Barta's rule for hard-core bosons on a square with a triangular roof

The bonds ⟨ij⟩ are 1–2, 1–4, 1–5, 2–3, 2–5, 3–4. N bosons, at most one to a site, have H = Σ [V nᵢnⱼ + t(bᵢ†bⱼ + bⱼ†bᵢ)]. Does Barta's rule, that E₀ ≥ min Hψ/ψ for positive ψ, apply to the lowest level E₀ of the sector named? Enclose that level.
  (a) N = 2; t = 2 on 3–4 and 1 elsewhere; V = 3 on 1–2 and −4 elsewhere; even under the site swap (1 2)(3 4)
  (b) N = 2; t = 1; V = 1; even under the site swap (1 2)(3 4)
  (c) N = 2; t = 3 on 1–2 and 1 elsewhere; V = 2 on 1–2 and 1 elsewhere; even under the site swap (1 2)(3 4)

Bounds are rounded outwards (lower ones down, upper ones up). Percentages come from the rounded numbers as printed.

(a) The amplitudes (with their weights) are ψ₁ on 11000 (1), ψ₂ on 10100 (2), ψ₃ on 10010 (2), ψ₄ on 10001 (2), ψ₅ on 00110 (1), ψ₆ on 00101 (2). The weight w counts the configurations that share an amplitude, up to a sign. H is symmetric for the squared norm Σ wψ², and ⟨H⟩ = Σ wψ(Hψ)/Σ wψ². Now
  (Hψ)₁ = 3ψ₁ + 2ψ₂ + 2ψ₄
  (Hψ)₂ = ψ₁ + 3ψ₃ + ψ₅ + ψ₆
  (Hψ)₃ = 3ψ₂ − 4ψ₃ + ψ₆
  (Hψ)₄ = ψ₁ − 3ψ₄ + ψ₆
  (Hψ)₅ = 2ψ₂ − 4ψ₅
  (Hψ)₆ = ψ₂ + ψ₃ + ψ₄ + 2ψ₆
The rule needs every off-diagonal element of H to be negative or zero. Around ψ₃ → ψ₂ → ψ₆ → ψ₃ the elements are 3, 1, 1. An odd number are positive, and changing the signs of amplitudes keeps the elements' product. So they cannot all be made negative, and the rule does not apply.

For an upper bound, ψ = (1, −4, 6, 0, 4, 0) has Hψ = (−5, 23, −36, 1, −24, 2) and ⟨H⟩ = (−5 − 184 − 432 − 96)/(1 + 32 + 72 + 16) = −717/121 ≤ −5.9256. Yet (2, 3, 1, 1, 1, 3) goes to (14, 9, 8, 2, 2, 11), from which the rule would give the false E₀ ≥ 2.

Making every off-diagonal element negative can only lower E₀, as replacing ψ by |ψ| shows, and then the rule holds. That matrix maps (3, 8, 12, 2, 8, 3) to (−11, −50, −75, −12, −48, −16), so E₀ ≥ −25/4 = −6.25. Completing squares keeps the signs:
  ⟨ψ|H + 6|ψ⟩ = 2(ψ₂ + ψ₅)² + (3ψ₂ + 2ψ₃ + ψ₆)² + (2ψ₁ + ψ₂ − ψ₆)² + (2/3)(ψ₁ + 3ψ₄ + ψ₆)² + (2/15)(ψ₁ + 10ψ₆)² + (21/5)ψ₁² ≥ 0,
so E₀ ≥ −6.

Hence −6 ≤ E₀ ≤ −5.9256, a gap of 3.9% of the trial energy's depth below the best unsymmetrized configuration (at −4). Numerically (uncertified) E₀ ≈ −5.9407, so the lower bound has 80% of the slack.

(b) Now
  (Hψ)₁ = ψ₁ + 2ψ₂ + 2ψ₄
  (Hψ)₂ = ψ₁ + 2ψ₃ + ψ₅ + ψ₆
  (Hψ)₃ = 2ψ₂ + ψ₃ + ψ₆
  (Hψ)₄ = ψ₁ + 2ψ₄ + ψ₆
  (Hψ)₅ = 2ψ₂ + ψ₅
  (Hψ)₆ = ψ₂ + ψ₃ + ψ₄ + ψ₆
Around ψ₃ → ψ₂ → ψ₆ → ψ₃ the elements are 2, 1, 1, so again the rule does not apply.

For an upper bound, ψ = (−7, 10, −5, 2, −6, −2) has Hψ = (17, −25, 13, −5, 14, 5) and ⟨H⟩ = (−119 − 500 − 130 − 20 − 84 − 20)/(49 + 200 + 50 + 8 + 36 + 8) = −97/39 ≤ −2.4871. Yet (2, 2, 2, 2, 1, 2) goes to (10, 9, 8, 8, 5, 8), from which the rule would give the false E₀ ≥ 4.

With its off-diagonal elements made negative, H maps (4, 6, 4, 2, 3, 3) to (−12, −18, −11, −3, −9, −9), so E₀ ≥ −3. Better,
  ⟨ψ|H + 5/2|ψ⟩ = (1/14)(4ψ₂ + 7ψ₅)² + (1/14)(7ψ₁ + 4ψ₂ + 4ψ₄)² + (1/7)(4ψ₂ + 7ψ₃ + 2ψ₆)² + (1/21)(3ψ₂ − 8ψ₄ + 6ψ₆)² + (3/77)(10ψ₄ + 11ψ₆)² + (211/231)ψ₄² ≥ 0,
so E₀ ≥ −5/2.

Hence −2.5 ≤ E₀ ≤ −2.4871, a gap of 0.52% of the trial energy's depth below the best unsymmetrized configuration (at 0). Numerically E₀ ≈ −2.4886, so the lower bound has 88% of the slack.

(c) Now
  (Hψ)₁ = 2ψ₁ + 2ψ₂ + 2ψ₄
  (Hψ)₂ = ψ₁ + 4ψ₃ + ψ₅ + ψ₆
  (Hψ)₃ = 4ψ₂ + ψ₃ + ψ₆
  (Hψ)₄ = ψ₁ + 4ψ₄ + ψ₆
  (Hψ)₅ = 2ψ₂ + ψ₅
  (Hψ)₆ = ψ₂ + ψ₃ + ψ₄ + ψ₆
Around ψ₃ → ψ₂ → ψ₆ → ψ₃ the elements are 4, 1, 1, so again the rule does not apply.

For an upper bound, ψ = (−4, 11, −9, 1, −4, −1) has Hψ = (16, −45, 34, −1, 18, 2) and ⟨H⟩ = (−64 − 990 − 612 − 2 − 72 − 4)/(16 + 242 + 162 + 2 + 16 + 2) = −218/55 ≤ −3.9636. Yet (3, 3, 3, 3, 1, 2) goes to (18, 18, 17, 17, 7, 11), from which the rule would give the false E₀ ≥ 11/2.

With its off-diagonal elements made negative, H maps (4, 11, 9, 1, 5, 4) to (−16, −49, −39, −4, −17, −17), so E₀ ≥ −49/11 ≥ −4.4546. Better,
  ⟨ψ|H + 4|ψ⟩ = (1/5)(2ψ₂ + 5ψ₅)² + (2/3)(3ψ₁ + ψ₂ + ψ₄)² + (2/5)(4ψ₂ + 5ψ₃ + ψ₆)² + (2/15)(ψ₂ − 5ψ₄ + 3ψ₆)² + (4/3)(3ψ₄ + ψ₆)² + (106/15)ψ₆² ≥ 0,
so E₀ ≥ −4.

Hence −4 ≤ E₀ ≤ −3.9636, a gap of 0.92% of the trial energy's depth below the best unsymmetrized configuration (at 0). Numerically E₀ ≈ −3.9777, so the lower bound has 61% of the slack.